Choosing N-representability conditions beyond P, Q and G: 9 electrons in 8 orbitals of the radical CC=C=[C]O with its C4–O–H10 angle at 115°

The radical C₄H₅O (SMILES CC=C=[C]O, with its heavy atoms numbered from the left), with its C4–O–H10 angle set to 115°. Its heavy atoms lie in the xy plane. Bond lengths in Å: C3–C4 1.22; C4–O 1.31. We keep 9 electrons in 8 atom-centred combinations of ROHF/6-31G orbitals of the doublet, and freeze the other 28. They are 1 = sp(C4→O), 2 = sp(O→C4), 3 = pz(O), 4 = pz(C3), 5 = pz(C4), 6 = p(C3), 7 = p(C4), 8 = pz(C2).

H = Σ h_pq E_pq + ½ Σ (pq|rs)(E_pq E_rs − δ_qr E_ps), where E_pq = a_p†a_q + b_p†b_q, and a and b annihilate up and down electrons. Our bounds are for this finite model, defined by these rounded integrals, with h_pq = h_qp, (pq|rs) = (qp|rs) = (rs|pq) and all others zero. Repulsion integrals under 2 were replaced by their mean field. All energies are in millihartree.
h11 = −3889, h22 = −4366, h33 = −3727, h44 = −2835, h55 = −3474, h66 = −2837, h77 = −3454, h88 = −1927, h12 = −584, h16 = 17, h17 = −8, h26 = 10, h27 = 6, h34 = −5, h35 = −115, h38 = 2, h45 = −125, h48 = −110, h58 = −16, h67 = −121
(11|11) = 811, (11|22) = 577, (11|33) = 447, (11|44) = 314, (11|55) = 631, (11|66) = 315, (11|77) = 627, (11|88) = 174, (22|22) = 1092, (22|33) = 802, (22|44) = 222, (22|55) = 412, (22|66) = 232, (22|77) = 417, (22|88) = 140, (33|33) = 799, (33|44) = 201, (33|55) = 348, (33|66) = 209, (33|77) = 347, (33|88) = 131, (44|44) = 649, (44|55) = 358, (44|66) = 573, (44|77) = 347, (44|88) = 322, (55|55) = 644, (55|66) = 347, (55|77) = 572, (55|88) = 192, (66|66) = 632, (66|77) = 356, (66|88) = 313, (77|77) = 635, (77|88) = 194, (88|88) = 573
(12|12) = 16, (13|13) = 5, (14|14) = 3, (15|15) = 84, (16|16) = 3, (17|17) = 81, (23|23) = 79, (25|25) = 2, (26|26) = 2, (27|27) = 2, (35|35) = 3, (45|45) = 6, (46|46) = 34, (48|48) = 4, (57|57) = 34, (67|67) = 6
(11|12) = 33, (11|17) = −4, (11|26) = −2, (11|35) = 6, (11|45) = −21, (11|48) = −7, (11|58) = 13, (11|67) = −21, (22|12) = −7, (22|17) = −4, (22|26) = −5, (22|34) = 9, (22|38) = −4, (22|45) = −13, (22|48) = −4, (22|58) = 7, (22|67) = −20, (33|12) = −17, (33|26) = −3, (33|34) = 9, (33|35) = −7, (33|38) = −4, (33|45) = −9, (33|48) = −3, (33|58) = 5, (33|67) = −16, (44|16) = 2, (44|17) = −3, (44|34) = 7, (44|35) = −7, (44|45) = −11, (44|48) = −6, (44|58) = 2, (44|67) = −9, (55|12) = 12, (55|17) = −3, (55|35) = −3, (55|45) = −9, (55|48) = −8, (55|58) = 11, (55|67) = −9, (66|12) = −2, (66|16) = 2, (66|17) = −4, (66|34) = 6, (66|35) = −6, (66|45) = −10, (66|48) = −6, (66|58) = 3, (66|67) = −9, (77|12) = 10, (77|35) = −3, (77|45) = −9, (77|48) = −7, (77|58) = 9, (77|67) = −9, (88|34) = 3, (88|35) = −2, (88|38) = −2, (88|45) = −7, (88|48) = −4, (88|58) = 8, (88|67) = −7
(12|35) = 5, (13|14) = −2, (13|15) = 11, (13|23) = 5, (13|25) = 2, (14|15) = −11, (14|23) = −3, (15|18) = 3, (15|23) = 20, (15|25) = 3, (16|17) = −9, (17|26) = 3, (23|25) = 4, (23|36) = −2, (45|67) = 4, (46|57) = 5

How cheaply can we bound the energy E of the lowest doublet to within 0.7? The variational 2-RDM (two-electron reduced density matrix) lower bound, or bootstrap, is a semidefinite program. Its unknowns are the one- and two-body moments (expectation values), and it minimizes ⟨H⟩ under conditions that the true state meets. The moments that it finds, the minimizer, need not be those of any state. They can be taken real, and averaged over spin rotations and the changes of orbitals' signs that leave H unchanged. For an open shell, averaging over rotations makes the program smaller but the bound weaker. We start with the sum rules ⟨N⟩ = 9, ⟨E_pq N⟩ = 9⟨E_pq⟩ and ⟨S²⟩ = ¾, and with ⟨O†O⟩ ≥ 0 for every O that removes two electrons (the P condition), adds two (Q) or moves one (G). At each step we try further conditions, going on to larger ones, up to a limit, if none gains much. We shortlist them by their results, and from that list keep the cheapest that meets the target, or else the cheapest that gains at least three quarters as much as the best.

For orbital 1, say, n1 = E11, m1 = 2 − n1, q1 = n1 − 1, S1 is its spin, and z1 and s1 project on zero and single occupation. A configuration lists the number of electrons in each orbital. The upper bound comes from a trial state, here the lowest doublet eigenvector, at −18817.98. Its main configurations, with their weights rounded down, are 11211111 17.7%, 02211111 10.0%, 11220111 5.0%, 11211201 4.9%, 11211021 4.9%, 20211111 4.0%. Numbers are computed in floating point unless they are called proved. Proved bounds are rounded outwards. Unproved energies and gains can be off by 1 in their last digit, as we round them so that they add up. Working uses the printed numbers, an expectation value given without working uses the unrounded moments, and a 0 may be a small number rounded.

Step 1. P, Q and G give −18833.76, which leaves a gap of 15.78. We show a few of the moments, rounded, in units of 10⁻³. We mostly pick ones that differ a lot from the trial state's, or that a test below depends on.
moment | meaning | trial state | minimizer
m3q8 | holes in pz(O) times excess electrons in pz(C2) | 10 | 15
S1·S5 | spin correlation of sp(C4→O) and pz(C4) | 14 | 27
S1·S7 | spin correlation of sp(C4→O) and p(C4) | 13 | 25
S2·S6 | spin correlation of sp(O→C4) and p(C3) | 13 | 24
S4·S8 | spin correlation of pz(C3) and pz(C2) | −167 | −233
S7·S8 | spin correlation of p(C4) and pz(C2) | 14 | 25
E84 | an electron from pz(C3) to pz(C2) | 469 | 504
Against the trial state, the minimizer changes the terms of H that move no electrons by −19.4. Among the others, it saves most on moving an electron from pz(C3) to pz(C2) (−10.5).

Erdahl's T1 condition is ⟨O†O + OO†⟩ ≥ 0 for any sum O of products of three annihilators. The three-body terms cancel. T2 is like T1, but for products of a creator followed by two annihilators. The negative eigenvalues of the whole T1 matrix, over spin orbitals, add up to −354 in those units, with most weight on products of the orbitals 458 (14%), 478 (7%), 678 (7%) and 568 (4%). Those of T2 add up to −1559, led by 4†48 (4%), 4†45 (3%), 5†45 (3%) and 8†45 (3%).

To find the numbered tests, we scan thousands of simple inequalities at the minimizer, and pick a few that it breaks, favouring short ones with a large estimated gain. For contrast, we sometimes add one that it meets.

(1) An odd number of electrons in pz(O), pz(C3), pz(C4) and pz(C2) leaves a net spin. With Y = m3 − q4 − q5 − q8 and T = S3 + S4 + S5 + S8, Y + 2Tz is odd, so its square is at least 1, and averaging over rotations gives 3Y² + 4T² ≥ 3.
⟨Y²⟩ = ⟨3 + m3 + 2 z3 − s4 − s5 − s8 − 2 m3q4 − 2 m3q5 − 2 m3q8 + 2 q4q5 + 2 q4q8 + 2 q5q8⟩ = 3000 + 119 + 2(1) − 612 − 646 − 854 − 2(32) − 2(70) − 2(15) + 2(−254) + 2(−101) + 2(−31) = 3
⟨T²⟩ = ⟨¾ s3 + ¾ s4 + ¾ s5 + ¾ s8 + 2 S3·S4 + 2 S3·S5 + 2 S3·S8 + 2 S4·S5 + 2 S4·S8 + 2 S5·S8⟩ = ¾(116) + ¾(612) + ¾(646) + ¾(854) + 2(−30) + 2(−33) + 2(17) + 2(−326) + 2(−233) + 2(112) = 685
⟨3Y² + 4T² − 3⟩ = 3(3) + 4(685) − 3000 = −251, which is impossible. The trial state gives 25.2.

(2) Let T = S6 + S7, the spin of p(C3) and p(C4), and R = S − T. They must couple to spin ½, so T·S = ½(S² + T² − R²) is 0 if T² = 0, and otherwise has these ranges: T² = ¾, −¼ to ¾; T² = 2, −½ to 1. So T² − T·S ≥ 0.
⟨T·R⟩ = ⟨S1·S6 + S2·S6 + S3·S6 + S4·S6 + S5·S6 + S6·S8 + S1·S7 + S2·S7 + S3·S7 + S4·S7 + S5·S7 + S7·S8⟩ = −24 + 24 + 0 + 29 + (−26) + (−5) + 25 + (−25) + 2 + (−33) + 27 + 25 = 19
With T·S = T² + T·R, ⟨T² − T·S⟩ = ⟨−T·R⟩ = −19, which is impossible. The trial state gives 5.8.

(3) This tests the spins and occupations of p(C3), p(C4) and pz(C2) with the T2 operators u = E86a7 and v = E87a6, writing (u,v) for ⟨u†v + vu†⟩.
(u,u) = ⟨½ + ½ q6q7 − ½ q6q8 − ½ q7q8 − 2 S6·S8⟩ = 500 + ½(−377) − ½(−6) − ½(6) − 2(−5) = 321.5
(v,v) = ⟨½ + ½ q6q7 − ½ q6q8 − ½ q7q8 − 2 S7·S8⟩ = 500 + ½(−377) − ½(−6) − ½(6) − 2(25) = 261.5
(u,v) = ⟨−¼ − ¼ q6q7 + ¼ q6q8 + ¼ q7q8 − S6·S7 + S6·S8 + S7·S8⟩ = −250 − ¼(−377) + ¼(−6) + ¼(6) − (−463) + (−5) + 25 ≈ 327
For O = u − v, (O,O) = 321.5 + 261.5 − 2(327) = −71, which is impossible. The trial state gives 9.5.

Braces limit O to some orbitals. Three sets in braces give the orbitals for each of O's three factors. Doublet or quartet limits O to that spin. We can ask that a few orbitals have a positive reduced density matrix, with only the electron numbers and spins that the other orbitals can complete. Its higher moments are new unknowns, shared with any other condition on those orbitals. The Brillouin conditions are ⟨[H, E_pq]⟩ = 0, which holds in any eigenstate.
A condition's cost is its number of Lagrange multipliers: one for an equation or inequality, and r(r + 1)/2 for each spin block with r rows, which makes 6304 for P, Q and G. Its least eigenvalue is that of its matrix at the current minimizer, in the moments' units, with a row for each distinct product of operators. Its gain is the rise in the bound when we add it and solve again. A density matrix has a row for each allowed state. Higher moments are chosen to make the least eigenvalue as large as possible, even where kept conditions share them.
To search for good orbitals for a type of condition, we estimate the gains of many choices, solve with up to three of the most promising, and list the best. Other candidates may just take the orbitals of a numbered test. In all we solve with 11 conditions, and list 9.
condition | cost | least eigenvalue | gain
(1) alone | 1 | – | 2.05
(3) alone | 1 | – | 0.74
(2) for every choice of orbitals | 28 | – | 1.45
Brillouin conditions | 28 | – | 0.00
doublet T2 on {2,7,8}†{1,6}{2,7} | 300 | −12 | 1.54
density matrices of {1,2,6}, {1,2,7}, {4,5,8} and {6,7,8} | 420 | −1.2 | 4.12
T2 on {6,7,8} | 423 | −12 | 0.75
quartet T1 on {2,3,4,5,6,7,8} | 630 | −11 | 2.92
quartet T2 on {3,4,8}†{3,5,6,7,8}{4,5,6,7,8} | 1035 | −12 | 2.36
Nothing comes from the Brillouin conditions, since P, Q and G are the same in any orbitals, so that no rotation of the minimizer can lower its energy. We keep the density matrices of {1,2,6}, {1,2,7}, {4,5,8} and {6,7,8}, and the gap falls to 11.66.

Step 2. The unit is now 10⁻⁴.
moment | meaning | trial state | minimizer
S1·S5 | spin correlation of sp(C4→O) and pz(C4) | 139 | 309
S1·S8 | spin correlation of sp(C4→O) and pz(C2) | 33 | 52
S2·S8 | spin correlation of sp(O→C4) and pz(C2) | −31 | 44
S4·S8 | spin correlation of pz(C3) and pz(C2) | −1674 | −2070
E84 | an electron from pz(C3) to pz(C2) | 4691 | 4936

The negative eigenvalues of T1 add up to −2551, led by 458 (11%), 478 (7%), 568 (4%) and 128 (4%). Those of T2 add up to −11414, led by 4†45 (2%), 4†48 (2%), 4†56 (2%) and 5†47 (2%).

(4) This tests the spins and occupations of sp(C4→O), sp(O→C4) and pz(C2) with the T2 operators u = E81a2 and v = E82a1.
(u,u) = ⟨½ + ½ q1q2 − ½ q1q8 − ½ q2q8 − 2 S1·S8⟩ = 5000 + ½(−4473) − ½(14) − ½(6) − 2(52) = 2649.5
(v,v) = ⟨½ + ½ q1q2 − ½ q1q8 − ½ q2q8 − 2 S2·S8⟩ = 5000 + ½(−4473) − ½(14) − ½(6) − 2(44) = 2665.5
(u,v) = ⟨−¼ − ¼ q1q2 + ¼ q1q8 + ¼ q2q8 − S1·S2 + S1·S8 + S2·S8⟩ = −2500 − ¼(−4473) + ¼(14) + ¼(6) − (−4106) + 52 + 44 ≈ 2825
For O = u − v, (O,O) = 2649.5 + 2665.5 − 2(2825) = −335, which is impossible. The trial state gives 46.

(5) An odd number of electrons in pz(C2) leaves a net spin. With Y = q8 and T = 2 S1 + 2 S2 − S8, Y + 2Tz is odd, so 3Y² + 4T² ≥ 3.
⟨Y²⟩ = ⟨1 − s8⟩ = 10000 − 8492 = 1508
⟨T²⟩ = ⟨3 s1 + 3 s2 + ¾ s8 + 8 S1·S2 − 4 S1·S8 − 4 S2·S8⟩ = 3(5504) + 3(5500) + ¾(8492) + 8(−4106) − 4(52) − 4(44) = 6149
⟨3Y² + 4T² − 3⟩ = 3(1508) + 4(6149) − 30000 = −880, which is impossible. The trial state gives 521. Mixing in 880/1401 ≈ 63% of the trial state would repair it, so alone it can close at most that much of the gap.

T2′ extends T2 by letting each of its two squares add its own single annihilators, on any of the same orbitals, to O.
We solve with 18 conditions, and list 12.
condition | cost | least eigenvalue | gain
(5) alone | 1 | – | 0.25
(4) alone | 1 | – | 0.46
T2 on {8}†{1}{2} | 4 | −56 | 0.46
Brillouin conditions | 28 | – | 0.02
doublet T2 on {3,5,8}†{1,6}{2,7} | 300 | −58 | 1.05
density matrices of {1,2,5}, {1,2,8} and {3,6,7} | 315 | −5.4 | 1.54
quartet T2 on {1,2,4,5,6,7,8}†{1,6,7}{2,6,7} | 903 | −25 | 0.56
density matrix of {1,2,5,7} | 944 | −0.83 | 2.01
T2′ on {3,4,5,8}†{1,7}{2,6} | 1312 | −58 | 1.22
T2′ on {2,5,6,7,8}†{2}{1,3,4,6} | 1806 | −58 | 0.88
density matrices of {1,2,5,7} and {1,2,5,8} | 1888 | −1.4 | 2.56
T1 on {3,4,5,6,7,8} | 2695 | −79 | 3.87
We keep T1 on {3,4,5,6,7,8}, and the gap falls to 7.79.

Step 3.
moment | meaning | trial state | minimizer
S1·S5 | spin correlation of sp(C4→O) and pz(C4) | 139 | 302
S1·S8 | spin correlation of sp(C4→O) and pz(C2) | 33 | 49
S2·S5 | spin correlation of sp(O→C4) and pz(C4) | −146 | −306
S2·S8 | spin correlation of sp(O→C4) and pz(C2) | −31 | 12
E84 | an electron from pz(C3) to pz(C2) | 4691 | 4797

The negative eigenvalues of T1 add up to −955, led by 128 (7%), 126 (7%), 125 (5%) and 127 (4%). Those of T2 add up to −5166, led by 6†67 (2%), 1†12 (2%), 2†12 (2%) and 7†67 (2%).

(6) This tests the spins and occupations of sp(C4→O), sp(O→C4) and pz(C2) with the T2 operators u = E81a2, v = E82a1 and w = E87a2.
(u,u) = ⟨½ + ½ q1q2 − ½ q1q8 − ½ q2q8 − 2 S1·S8⟩ = 2640
(v,v) = ⟨½ + ½ q1q2 − ½ q1q8 − ½ q2q8 − 2 S2·S8⟩ = 2714
(w,w) = ⟨½ + ½ q2q7 − ½ q2q8 − ½ q7q8 − 2 S7·S8⟩ = 4745
(u,v) = ⟨−¼ − ¼ q1q2 + ¼ q1q8 + ¼ q2q8 − S1·S2 + S1·S8 + S2·S8⟩ = 2783
(u,w) = ⟨½ E71 + ½ E71q2 + E81E78⟩ = −76
(v,w) = ⟨½ E21E72 − ½ E81E78⟩ = 73
For O = 20u − 20v + w, (O,O) = 400(2640) + 400(2714) + 4745 − 800(2783) + 40(−76) − 40(73) = −86015, which is impossible. The trial state gives 21643. So alone it can close at most 86015/107658 ≈ 80% of the gap.

(7) W = 8 S1·S2 + 3 S2·S5 vanishes unless sp(O→C4) has an unpaired electron. If only orbital 1 has one too, W ≥ −6, and if only 5 has, W ≥ −9/4. If both have, W is 11/4 in the quartet and −25/4 or ¾ in the doublets. So W ≥ −(25/4) s2.
⟨(25/4) s2 + 8 S1·S2 + 3 S2·S5⟩ = (25/4)(5481) + 8(−4091) + 3(−306) ≈ 610, so it holds. The trial state gives 1069.

condition | cost | least eigenvalue | gain
(6) alone | 1 | – | 0.07
quartet T1 | 1596 | −12 | 0.22
density matrices of {1,2,5,6} and {1,2,5,7} | 1888 | −0.65 | 1.92
density matrices of {1,2,5,7} and {1,2,5,8} | 1888 | −0.91 | 2.09
T2 on {1,2,7,8} | 2380 | −37 | 0.10
T2′ on {1,2,6,7}†{1,2,6}{1,2,6,7} | 2646 | −40 | 0.47
We keep the density matrices of {1,2,5,7} and {1,2,5,8}, and the gap falls to 5.70.

Step 4.
moment | meaning | trial state | minimizer
S1·S8 | spin correlation of sp(C4→O) and pz(C2) | 33 | −4
S2·S8 | spin correlation of sp(O→C4) and pz(C2) | −31 | 13
S5·S6 | spin correlation of pz(C4) and p(C3) | −260 | −326
E53 | an electron from pz(O) to pz(C4) | 3175 | 3260
E84 | an electron from pz(C3) to pz(C2) | 4691 | 4768
Against the trial state, the minimizer changes the terms of H that move no electrons by −7.4. Among the others, it saves most on moving an electron from pz(O) to pz(C4) (−2.5), then an electron from pz(C3) to pz(C2) (−2.4).

The negative eigenvalues of T1 add up to −855, led by 678 (6%), 126 (6%), 267 (6%) and 127 (5%). Those of T2 add up to −4485, led by 6†67 (3%), 7†67 (3%), 1†67 (2%) and 7†12 (2%).

Three-positivity is ⟨O†O⟩ ≥ 0 for every O with terms of degree one and three, with the three-body moments as new unknowns.
We solve with 14 conditions, and list 11.
condition | cost | least eigenvalue | gain
density matrices of all pairs | 420 | 0.28 | 0.00
density matrices of {1,2,3}, {1,6,7}, {3,6,7} and {5,6,7} | 420 | −1.1 | 0.18
three-positivity on {1,6,7} | 1094 | −7.2 | 0.05
quartet T1 | 1596 | −11 | 0.06
doublet T2 on {1,2,3,6,7}†{1,2,6,7}{1,2,6,7} | 3240 | −39 | 0.26
three-positivity on {1,2,6,7} | 5732 | −27 | 0.35
T1 on {1,2,3,4,5,6,7} | 6958 | −36 | 0.74
quartet T2 on {1,2,3,4,5,6,7,8}†{1,4,5,6,7}{2,4,5,6,7} | 7260 | −32 | 0.34
quartet T2 on {1,3,5,6,7}†{1,2,4,5,6,7,8}{2,3,4,5,6,7,8} | 9870 | −24 | 0.37
all of T1 | 15792 | −38 | 1.20
three-positivity on {3,4,5,6,8} | 21330 | −31 | 1.71
We keep three-positivity on {3,4,5,6,8}, and the gap falls to 3.99.

Step 5.
moment | meaning | trial state | minimizer
S1·S8 | spin correlation of sp(C4→O) and pz(C2) | 33 | −6
S2·S8 | spin correlation of sp(O→C4) and pz(C2) | −31 | 15
S6·S8 | spin correlation of p(C3) and pz(C2) | −143 | −203
E53 | an electron from pz(O) to pz(C4) | 3175 | 3219
E84 | an electron from pz(C3) to pz(C2) | 4691 | 4744

The negative eigenvalues of T1 add up to −987, led by 678 (7%), 126 (5%), 267 (5%) and 467 (5%). Those of T2 add up to −4675, led by 6†67 (3%), 7†67 (3%), 1†67 (2%) and 7†12 (2%).

condition | cost | least eigenvalue | gain
Brillouin conditions | 28 | – | 0.03
density matrices of {1,2,4}, {1,6,7}, {3,6,7} and {5,6,7} | 420 | −1.1 | 0.21
quartet T1 | 1596 | −13 | 0.13
quartet T2 on {1,2,4,5,6,7,8}†{1,4,5,6,7}{2,4,5,6,7} | 5565 | −33 | 0.46
quartet T2 on {2,4,5,6,7}†{1,3,4,5,6,7,8}{2,3,4,5,6,7,8} | 9870 | −26 | 0.47
all of T1 | 15792 | −40 | 1.08
The last addition has raised the gain of quartet T1 from 0.06 to 0.13. We keep all of T1, and the gap falls to 2.91.

In one more step we solve with 5 conditions, but the one that we would keep narrows the gap by only 7%. We stop without it.

These five additions cost 42125, and fall short of the target. Leaving out each addition in turn would lose 0.01, 0.00, 1.09, 1.59 and 1.08. For comparison, P, Q and G would leave 5.97 with all of T1 at a cost of 15792, or 0.90 with all of T2′ at a cost of 164856.

For the member of the multiplet with Sz = S, which S₊ annihilates, instead of the average over rotations, P, Q and G alone would cost 18200 and leave an energy gap of 8.27.

For the conditions that we kept, the Lagrange multipliers write H as a constant plus terms with nonnegative expectation values (a sum-of-squares certificate, too long to print). Rounding them and the trial state, checking in exact arithmetic and rounding the result outwards proves −18820.89 ≤ E ≤ −18817.97.
Evaluating the certificate in the trial state shows where the remaining gap is, rounded so as to add up: 0.01 in P, 0.17 in Q, 1.24 in G, 0.01 in the density matrices of {1,2,6}, {1,2,7}, {4,5,8} and {6,7,8}, 0.14 in the density matrices of {1,2,5,7} and {1,2,5,8}, 0.56 in three-positivity on {3,4,5,6,8} and 0.78 in all of T1. The other condition has under 0.01.